The order of levels in a well with an algebraic tail in three dimensions

A particle in three dimensions has H = −∇² + V with V = −60/(1 + r²) + 4/(1 + r²)² (ħ²/2m = 1). Let E(n, ℓ) be the level with n radial nodes and angular momentum ℓ ≥ 0. Place E(1, 1) among the nodeless levels E(0, ℓ).

Bounds are rounded outwards (lower ones down, upper ones up). Percentages come from the rounded numbers as printed.

Sector ℓ = 1. Writing ψ = rYf(r), with Y a spherical harmonic, makes f a radial function in 5 dimensions, with ∇²f = f″ + 4f′/r and weight r⁴. Put y = 1/(1 + r²) ∈ (0, 1], so that y′ = −2ry², r² = 1/y − 1 and V = 4y² − 60y. Let ξ = P exp(−∫W dr) have one node. States that vanish at ξ's node form a subspace of codimension one, on which Barta's argument works on each side, so E(1, 1) ≥ inf U with U = Hξ/ξ = V + div W − W² + (2WP′ − ∇²P)/P and div W = W′ + 4W/r. W is chosen to cancel the pole, and primes mean d/dr. Take P = y − 2/3 and W = 11ry/2. Then
  2WP′ − ∇²P = 30y³ − 20y² = 30y²(y − 2/3)
  V + div W − W² = 181y²/4 − 295y/4
  U = 301y²/4 − 295y/4
  U + 145/8 = 145/8 − 295y/4 + 301y²/4 = (301/4)(y − 295/602)² + 265/4816 ≥ 0
so E(1, 1) ≥ −145/8 = −18.125.

Take φ = y³ and the orthogonal χ = (y − 7/12)φ. Matrix elements are taken as (g, Hh) = ∫(g′h′ + Vgh). Averaging over the normalized φ², ⟨yⁿ⁺¹⟩/⟨yⁿ⟩ = (2n + 7)/(2(n + 6)), so ⟨y⟩ = 7/12, ⟨y²⟩ = 3/8, ⟨y³⟩ = 33/128 and ⟨y⁴⟩ = 143/768. Then
  (φ, Hφ) = ⟨−24y − 32y²⟩ = −14 − 12 = −26
  (φ, Hχ) = ⟨14y + 20y²/3 − 44y³⟩ = 49/6 + 5/2 − 363/32 = −65/96
  (χ, Hχ) = ⟨−49y/6 + 28y²/9 + 166y³/3 − 60y⁴⟩ = −343/72 + 7/6 + 913/64 − 715/64 = −145/288
  ‖χ‖² = ⟨49/144 − 7y/6 + y²⟩ = 49/144 − 49/72 + 3/8 = 5/144
The Ritz values solve (E + 26)(E + 29/2) = 845/64, so E(0, 1) ≤ −81/4 − √((23/4)² + 845/64) = −81/4 − 3√329/8 < −27.051 and E(1, 1) ≤ −81/4 + √((23/4)² + 845/64) = 3√329/8 − 81/4 < −13.448.

Sector ℓ = 2, where ψ = r²f(r) times a harmonic and the weight is r⁶. The state f = y^a has ⟨yⁿ⁺¹⟩/⟨yⁿ⟩ = (4a + 2n − 7)/(2(2a + n)), and kinetic energy 7a(4a − 7)/(2(2a + 1)). So ⟨H⟩ = 7a(4a − 7)/(2(2a + 1)) − 15(4a − 7)/a + (4a − 7)(4a − 5)/(2a(2a + 1)), which has a minimum near a = 3.85, and a = 4 gives E(0, 2) ≤ 14 − 135/4 + 11/8 = −147/8 = −18.375.

Sector ℓ = 3, where ψ = r³f(r) times a harmonic and the weight is r⁸. Here H ≥ inf U with U = V + div W − W² and div W = W′ + 8W/r. For W = 7ry,
  div W = 49y + 14y² and W² = 49y − 49y²
  U = 67y² − 60y
  U + 900/67 = 900/67 − 60y + 67y² = 67(y − 30/67)² ≥ 0
so E(0, 3) ≥ −900/67 > −13.433.

So E(0, 2) < E(1, 1) < E(0, 3), with −18.125 ≤ E(1, 1) ≤ −13.448, a width of 36% of its numerical height above E(0, 1). Numerically (uncertified), E(1, 1) ≈ −14.3393, E(0, 1) ≈ −27.3129, E(0, 2) ≈ −18.7602 and E(0, 3) ≈ −11.8561.